Exactly solvable pieces for the spin-1 Heisenberg model on a modulated diamond lattice, J = (2/3, −1, 1/2, −3/4)

Spins 1 sit on an infinite diamond lattice with a periodic pattern of couplings. Its 3D cell has six sites (A1, A2, B1 to B4), and A2(−1,0,0) is A2 shifted by (−1,0,0) cells. Each cell's twelve bonds form four symmetry classes:
class 1, J₁ = 2/3: A1–A2, A1–A2(−1,0,0) (making chains)
class 2, J₂ = −1: B1–B3, B2–B4 (making dimers)
class 3, J₃ = 1/2: A1–B2, A1–B3(0,1,1), A2–B1, A2–B4(1,0,1) (making three-site paths)
class 4, J₄ = −3/4: B1–B2(0,−1,0), B1–B2(1,−1,0), B3–B4, B3–B4(1,0,0) (making chains)
H = Σ J Sᵢ·Sⱼ counts each bond once, with ħ = 1. Bound the ground-state energy per site, e.

Decimal bounds are rounded outwards (lower ones down, upper ones up). Gaps and percentages come from the printed numbers.

Let cₖ be the mean of ⟨S·S⟩ over class k. The classes have 1/3, 1/3, 2/3 and 2/3 bonds per site, so e = (2/9)c₁ − (1/3)c₂ + (1/3)c₃ − (1/2)c₄. An operator inequality on a small piece, averaged over its symmetry copies, constrains c₁, c₂, c₃ and c₄ in any state. Minimizing e under such constraints gives a lower bound. A piece's sites are numbered as listed, and a sum of spins shares its letter with its quantum number.

Single bonds allow −2 ≤ c₁, c₂, c₃, c₄ ≤ 1, so e ≥ −35/18, with the optimum c = (−2, 1, −2, 1).

Stars.
(a) On the three-arm star {A1, A2, B2, B3(0,1,1)}, K = S₂+S₃+S₄ and T = S₁+K give S₁·K = (1/2)T(T+1) − (1/2)K(K+1) − 1, with minimum −4 at (K, T) = (3, 2) (next −3 at (2, 1), then −2 at (1, 0)). Its bonds 1–2 (class 1) and 1–3, 1–4 (class 3) give c₁ + 2c₃ ≥ −4, which the last optimum's −6 violates.
(b) On the four-arm star {A1, A2, B2, A2(−1,0,0), B3(0,1,1)}, K = S₂+S₃+S₄+S₅ and T = S₁+K give S₁·K = (1/2)T(T+1) − (1/2)K(K+1) − 1, with minimum −5 at (K, T) = (4, 3) (next −4 at (3, 2), then −3 at (2, 1)). Its bonds 1–2, 1–4 (class 1) and 1–3, 1–5 (class 3) give 2c₁ + 2c₃ ≥ −5, which the last optimum's −8 violates.
By c₂ ≤ 1, c₄ ≤ 1, (a) and (b), e = (1/3)(−c₂) + (1/2)(−c₄) + (1/9)(c₁ + 2c₃) + (1/18)(2c₁ + 2c₃) ≥ −1/3 − 1/2 − 4/9 − 5/18 = −14/9, now at c = (−1, 1, −3/2, 1).

Trial states give upper bounds.
Point the spins in a plane, with A1 at 0°, A2 at 155°, B1 at 295°, B2 at 215°, B3 at 260°, B4 at 250°, and turn them by 0°, 270° and 45° per cell along the three axes. Then c₁ = cos 155°, c₂ = cos 35°, c₃ = (1/2)cos 140° + (1/2)cos 145° and c₄ = cos 10°, so e ≤ −1.2310.
Put A2 down and A1, B1, B2, B3 and B4 up in every cell. Then 2 of 2, 0 of 2, 2 of 4 and 0 of 4 bonds are antiparallel, so c = (−1, 1, 0, 1) and e ≤ −19/18 < −1.0555.
On each antiparallel bond of class 1, with i up and j down, now apply exp(−2iθ SˣᵢSʸⱼ), and write s = sin θ, u = cos θ. These gates commute, and a partner of spin S shortens a site's mean spin by u^(2S). Summing 2S over a site's partners gives m = 4 (A1, A2) and 0 (B1, B2, B3, B4). With g = uᵐ⁻¹, a gated bond's ⟨S·S⟩ is multiplied by gᵢgⱼ + s(gᵢ + gⱼ), and any other's by u^(2S) for each partner that its ends don't share:
  c₁ = −u⁶ − 2su³
  c₂ = 1
  c₃ = 0
  c₄ = 1
At s = 0.27, c ≈ (−1.2789, 1, 0, 1) and e ≤ −1.1175.

Each row keeps the pieces above it, except in the last column. Gaps run from the exact fractions above to the −1.2310 of the coplanar state, relative to its magnitude.
pieces added | inequalities kept for these pieces (the strongest for each left side) | e ≥ | gap | e ≥ from these and single bonds
single bonds | 8 | −1.9445 | 58% | −1.9445
stars | 13 | −1.5556 | 26% | −1.5556
Of the inequalities kept in all rows together, eleven aren't printed above, as no bound in the table needs them.

So −1.5556 ≤ e ≤ −1.2310. The coplanar state, with c ≈ (−0.9063, 0.8192, −0.7926, 0.9848), leaves slack 0.1808 in c₂ ≤ 1, 0.0152 in c₄ ≤ 1, 1.5085 in (a) and 1.6022 in (b). Multiplied by 1/3, 1/2, 1/9 and 1/18, that is 19%, 2%, 52% and 27% of the gap of 0.3246. With e ≤ −1.2310, the inequalities above force c₂ ≥ 0.026; c₃ ≤ 0.141; c₄ ≥ 0.350.